Lehmann's bounds on four ¹Ag levels of He₂H₃⁵⁺ (centred square, R = 1.5 bohr)

Two electrons move in the continuum around fixed nuclei: He(1), H(2), He(2) and H(3) go round a square, at a distance R from H(1) at its centre, where R = 1.5. In atomic units Ĥ = h₁ + h₂ + 1/r₁₂, with h = −∇²/2 − 1/r_H(1) − 2/r_He(1) − 1/r_H(2) − 2/r_He(2) − 1/r_H(3). Energies omit the nuclear repulsion, 2·1/1.5 + 2·2/1.5 + 4·2/2.121 + 1/3 + 4/3 ≈ 9.438. The point group is D2h, with H(1) at (0, 0, 0), He(1) at (1.50, 0, 0) and H(2) at (0, 1.50, 0) and the others placed by symmetry. In the sector ¹Ag (totally symmetric), the levels are E₀ ≤ E₁ ≤ …, with each multiplet counted once. Enclose the lowest few together.

Energy bounds are rounded outwards (lower ones and ρ down, upper ones up), and certified gaps are rounded up. Heights above E₀ and their percentages come from the printed bounds.

The states of h below −1.16 are counted by the eigenvalues above 1 of its Birman–Schwinger kernel. Expanding that in 1925 Sturmians, with a bound on the rest, shows that eigenvalue number 28 is at most 0.999, so there are only 27: 7×ag + 5×b₃u + 4×b₂u + 4×b₁u + 2×b₁g + 2×b₂g + 2×b₃g + au. Gaussian orbitals |i⟩ approximate those, and 2×b₃u + 2×b₂u + b₁u + 3×ag + b₁g + b₂g + b₃g more allow for correlation. Bounds on their residuals prove h ≥ Σ eᵢ|i⟩⟨i| − 1.16(1 − P), where P projects on all 38. These are the main ones used below, with their radius about the centre of charge, their mean inverse distance from each kind of centre (which shows where they sit) and their e:

orbital | √⟨r²⟩ | ⟨1/r_H(1)⟩ | ⟨1/r_He(1)⟩ | ⟨1/r_H(2)⟩ | e
1ag | 1.33 | 1.06 | 0.95 | 0.59 | −4.635
1b₃u | 1.60 | 0.71 | 1.21 | 0.49 | −4.281
2ag | 1.54 | 1.01 | 0.95 | 0.62 | −3.448
1b₂u | 1.64 | 0.73 | 0.52 | 0.86 | −3.271
3ag | 2.0 | 0.83 | 0.48 | 0.76 | −2.579
4ag | 2.4 | 0.50 | 0.45 | 0.46 | −2.029

Without repulsion a configuration has its bare energy, the sum of its e. A state with an electron outside P is only known to lie above −4.635 − 1.16 = −5.795, a ceiling on every bound from these orbitals. Bazley's projection restores part of the repulsion: by Cauchy–Schwarz, 1/r₁₂ is at least the operator that is (Q r₁₂ Q)⁻¹ on a set Q of configurations and 0 elsewhere, so that replacement lowers every level.

Alone in Q, a configuration is lifted by 1/⟨r₁₂⟩, which is less than its true ⟨1/r₁₂⟩, while the others stay at their bare energies. The lowest few are:

sector | configuration | bare | ⟨r₁₂⟩ | bare + 1/⟨r₁₂⟩ | ⟨1/r₁₂⟩
¹Ag | (1ag)² | −4.635 − 4.635 = −9.270 | 1.700 | −8.68 | 0.802
¹Ag | (1b₃u)² | −4.281 − 4.281 = −8.562 | 1.967 | −8.05 | 0.846
¹Ag | 1ag 2ag | −4.635 − 3.448 = −8.083 | 1.742 | −7.51 | 0.906
¹Ag | 1ag 3ag | −4.635 − 2.579 = −7.214 | 2.190 | −6.76 | 0.619
¹Ag | (2ag)² | −3.448 − 3.448 = −6.896 | 1.960 | −6.39 | 0.726
¹Ag | 1ag 4ag | −4.635 − 2.029 = −6.664 | 2.578 | −6.28 | 0.473
¹Ag | (1b₂u)² | −3.271 − 3.271 = −6.542 | 2.090 | −6.06 | 0.671

That projection supplies a ρ ≤ Eₙ. Take the lowest n Ritz functions ψ of K correlated Gaussians, with upper bounds λ and residuals r = (Ĥ − λ)ψ. If their matrix of (Ĥ − x)(Ĥ − ρ) has k negative eigenvalues, then at least k levels lie between x and ρ, so Eₙ₋ₖ > x. That is Lehmann's bound. Even with half its kinetic energy, h is certified to stay above −7.6. So with T the electrons' kinetic energy and any s > 0, Ĥ + c ≥ (T + s)/2 for c = 15.2 + s/2. Dividing the product by Ĥ + c gives a weighted bound, in which (ρ + c)μ takes the place of ‖r‖² when x is near λ, for a certified μ ≥ 2⟨r|(T + s)⁻¹|r⟩. For comparison, "one by one" estimates the gap from applying that to single functions from the top down, each taking as its ρ the better of the result for the level above and Bazley's bound on it.

¹Ag has 10·11/2 (ag⊗ag) + 7·8/2 (b₃u⊗b₃u) + 6·7/2 (b₂u⊗b₂u) + 5·6/2 (b₁u⊗b₁u) + 3·4/2 (b₁g⊗b₁g) + 3·4/2 (b₂g⊗b₂g) + 3·4/2 (b₃g⊗b₃g) + 1·2/2 (au⊗au) = 138 configurations. With Q made from the lowest orbitals:

orbitals | size of Q | E₀ ≥ | E₁ ≥ | E₂ ≥ | E₃ ≥ | E₄ ≥
1 | 1 | −8.682 | −8.562 | −8.083 | −7.214 | −6.896
2 | 2 | −8.670 | −8.083 | −7.926 | −7.214 | −6.896
3 | 4 | −8.664 | −7.919 | −7.323 | −7.214 | −6.664
4 | 5 | −8.660 | −7.916 | −7.319 | −7.214 | −6.664
6 | 9 | −8.646 | −7.910 | −7.314 | −6.720 | −6.664
9 | 15 | −8.644 | −7.906 | −7.311 | −6.719 | −6.337
13 | 23 | −8.644 | −7.894 | −7.288 | −6.714 | −6.324
27 | 73 | −8.639 | −7.886 | −7.270 | −6.696 | −6.310
32 | 103 | −8.637 | −7.878 | −7.235 | −6.688 | −6.289
38 | 138 | −8.632 | −7.864 | −7.222 | −6.674 | −6.284

Take n = 4, ρ = −6.284, s = 5 and c = 17.7. In brackets is each Ritz value's gap to its weighted lower bound, with both rounded outwards:

K | λ₀ | λ₁ | λ₂ | λ₃ | seconds
8 | −8.494 (4.806) | −7.700 (1.862) | −6.960 (2.320) | −6.416 (2.481) | 0.2
16 | −8.566 (0.763) | −7.765 (1.049) | −7.066 (1.198) | −6.543 (1.526) | 0.6
32 | −8.588 (0.076) | −7.795 (0.133) | −7.101 (0.782) | −6.591 (0.829) | 1.8
64 | −8.593 (0.017) | −7.802 (0.027) | −7.113 (0.068) | −6.612 (0.269) | 6.2
128 | −8.5951 (0.0026) | −7.8041 (0.0048) | −7.115 (0.014) | −6.616 (0.042) | 22
256 | −8.59530 (0.00030) | −7.80435 (0.00062) | −7.1162 (0.0019) | −6.6169 (0.0058) | 100

At K = 256, the certified gaps compare with the estimates from the matrix's diagonal alone:

level | ‖r‖²/(ρ − λ) | unweighted gap | μ(ρ + c)/(ρ − λ) | weighted gap | one by one
E₀ | 0.281/2.31130 ≈ 0.12 | 0.13 | 5.91×10⁻⁵·11.416/2.31130 ≈ 0.00029 | 0.00030 | 0.00074
E₁ | 0.347/1.52035 ≈ 0.23 | 0.24 | 8.07×10⁻⁵·11.416/1.52035 ≈ 0.00061 | 0.00062 | 0.0012
E₂ | 0.300/0.8322 ≈ 0.36 | 0.37 | 0.000132·11.416/0.8322 ≈ 0.0018 | 0.0019 | 0.0030
E₃ | 0.269/0.3329 ≈ 0.81 | 0.80 | 0.000166·11.416/0.3329 ≈ 0.0057 | 0.0058 | 0.0057

level | leading configurations (uncertified) | best enclosure | height above E₀
E₀ | (1ag)² 86%, (1b₃u)² 11% | [−8.59560, −8.59530] | —
E₁ | (1b₃u)² 68%, 1ag 2ag 17% | [−7.80497, −7.80435] | [0.79033, 0.79125] (±0.058%)
E₂ | 1ag 2ag 76%, (1b₃u)² 16% | [−7.1181, −7.1162] | [1.47720, 1.47940] (±0.074%)
E₃ | 1ag 3ag 90% | [−6.6227, −6.6169] | [1.97260, 1.97870] (±0.15%)